Lattice gas on the Kekulé-distorted honeycomb lattice, with a hard core, V₂, V₃ and V₄

The infinite Kekulé-distorted honeycomb lattice has sites (0,−2), (2,−2), (−2,0), (2,0), (−2,2), (0,2), repeated with periods (7,0) and (0,7), with metric R² = x² + xy + y². Each site has an occupation n = 0 or 1, and H = Σ V nᵢnⱼ, counting each pair once, with couplings labelled by symmetry class. No two particles may form a pair of class 1.

class | R² | example | pairs per site
1 | 4 | (2,0) to (0,2) | 1
2 | 9 | (2,0) to (5,0) | 1/2
3 | 12 | (−2,0) to (0,2) | 1
4 | 16 | (−2,0) to (2,0) | 1/2

Bound the least energy per site E₀ at each density θ from 0 to close packing, for (V₂, V₃, V₄) = (−6, 4, 1), (2, 1, 1) and (2, 2, 1).

With spatial averages θ = ⟨n⟩ and P = ⟨nᵢnⱼ⟩, the energy per site is E = (1/2)V₂P₂ + V₃P₃ + (1/2)V₄P₄. An inequality that holds in every state of a small cluster can be averaged over all the cluster's symmetry images. That makes it a linear constraint on these moments in any configuration, periodic or not. Below, a, b, c, … are the values on a cluster's sites, in order, and brackets give the classes of their pairs. Coexisting domains of two structures attain the chord between their points (θ, E). Kanamori's method proves a chord to be E₀ by writing E minus the chord as a sum of nonnegative terms.

For (−6, 4, 1), E = −3P₂ + 4P₃ + (1/2)P₄. A search of periodic cells suggests these structures, with moments (θ, P₂, P₃, P₄):
I: the empty lattice; (0, 0, 0, 0); E = 0
II: particles only where 2x − y ≡ 1, 6 mod 14 (12-site cell); (1/6, 1/6, 0, 0); E = −1/2
III: particles only where y ≡ 0 mod 7 (6-site cell); (1/3, 1/3, 0, 1/3); E = −5/6
IV: particles only where 2x + y ≡ 2, 5, 10, 11 mod 14 (12-site cell); (1/2, 1/3, 1/2, 0); E = 1

On the pair a (2,0), b (5,0) [in class 2], L₁ = ⟨b(1−a)⟩ = θ − P₂ ≥ 0.
Chord I–II is exact, as E + 3θ = 3L₁ + 4P₃ + (1/2)P₄ ≥ 0.
On the regular hexagon a (0,−2), b (2,−2), c (−2,0), d (2,0), e (−2,2), f (0,2) [ab, ac, bd, ce, df, ef excluded; ad, ae, bc, bf, cf, de in class 3; af, be, cd in 4], the integer N = a+b+c+d+e+f has ⟨N⟩ = 6θ and ⟨N²⟩ = 6θ + 12P₃ + 6P₄, so (N−1)(N−2) ≥ 0 gives L₂ = 1 − 6θ + 6P₃ + 3P₄ ≥ 0.
Chord II–III is exact, as E − (−2θ − 1/6) = 3L₁ + (1/6)L₂ + 3P₃ ≥ 0.
On (−2,0), (2,0), (0,2) [bc excluded; ac in 3; ab in 4], (b+c−a)(b+c−a−1) ≥ 0 gives L₃ = θ − P₃ − P₄ ≥ 0.
On a (−2,0), b (2,0), c (−2,2), d (0,2) [ac, bd, cd excluded; ad, bc in 3; ab in 4], N = a+b+c+d has ⟨N⟩ = 4θ and ⟨N²⟩ = 4θ + 4P₃ + 2P₄, so (N−1)(N−2) ≥ 0 gives L₄ = 1 − 4θ + 2P₃ + P₄ ≥ 0.
On a (5,2), b (2,5), c (0,5), d (0,2), e (2,0), f (5,0) [bc, de, fa excluded; ab, cd, ef in 2], one of a = b, b ≠ c, c = d, d ≠ e, e = f, f ≠ a must fail. Their failure rates obey 3(2θ − 2P₂) + 3(1 − 2θ) ≥ 1, or L₅ = 1 − 3P₂ ≥ 0.
Chord III–IV is exact, as E − (11θ − 9/2) = 3L₃ + (7/2)L₄ + L₅ ≥ 0.
Also 1/2 − θ = L₃ + (1/2)L₄ + (1/2)P₄, so IV is close-packed.

So at chemical potential μ the ground state has θ = 1/6 for −3 < μ < −2 and θ = 1/3 for −2 < μ < 11. A linear program at fixed θ also bounds E₀, starting from the range that the one-site moment leaves each term alone (Fréchet's inequalities). The table gives its bound at the θ of II, III and IV as larger clusters are admitted, and the worst gap there, relative to |E| = 1 of IV.

θ | 1/6 | 1/3 | 1/2 | gap
each term alone (Fréchet) | −1/2 | −1 | −3/2 | 250%
plus L on ≤ 3 sites | −1/2 | −1 | −3/2 | 250%
plus L on ≤ 4 sites | −1/2 | −5/6 | 1/2 | 50%
plus L on ≤ 6 sites | −1/2 | −5/6 | 1 | 0

For (2, 1, 1), E = P₂ + P₃ + (1/2)P₄. The candidates are:
I: θ = 0, E = 0
V: particles only where x − y ≡ 3 mod 7 (6-site cell); (1/6, 0, 0, 0); E = 0
VI: particles only where 2x + y ≡ 2 mod 7 (6-site cell); (1/3, 0, 1/6, 0); E = 1/6
VII: particles only where x − y ≡ 4, 5 mod 7 (6-site cell); (1/2, 0, 1/2, 0); E = 1/2

Chord I–V is exact, as E = P₂ + P₃ + (1/2)P₄ ≥ 0.
Chord V–VI is exact, as E − (θ − 1/6) = (1/6)L₂ + P₂ ≥ 0.
Chord VI–VII is exact, as E − (2θ − 1/2) = (1/2)L₄ + P₂ ≥ 0.
So θ = 1/6 for 0 < μ < 1 and θ = 1/3 for 1 < μ < 2. At θ = 1/2 the linear program's bound, with Fréchet's inequalities always kept, drops from 1/2 to 1/3 without L₄. No other single L matters there.

For (2, 2, 1), E = P₂ + 2P₃ + (1/2)P₄. The candidates are:
I: θ = 0, E = 0
V: θ = 1/6, E = 0
VIII: particles only where 2x − y ≡ 1, 2, 12, 13 mod 14 (12-site cell); (1/3, 0, 0, 1/3); E = 1/6
VII: θ = 1/2, E = 1

Chord I–V is exact, as E = P₂ + 2P₃ + (1/2)P₄ ≥ 0.
Chord V–VIII is exact, as E − (θ − 1/6) = (1/6)L₂ + P₂ + P₃ ≥ 0.
Chord VIII–VII is exact, as E − (5θ − 3/2) = L₃ + (3/2)L₄ + P₂ ≥ 0.
So θ = 1/6 for 0 < μ < 1 and θ = 1/3 for 1 < μ < 5. At θ = 1/2 the linear program's bound drops from 1 to 3/4 without L₃ and 1/2 without L₄. No other single L matters there.

The searches whose results were kept took 0.01 s, with candidate clusters and inequalities already listed.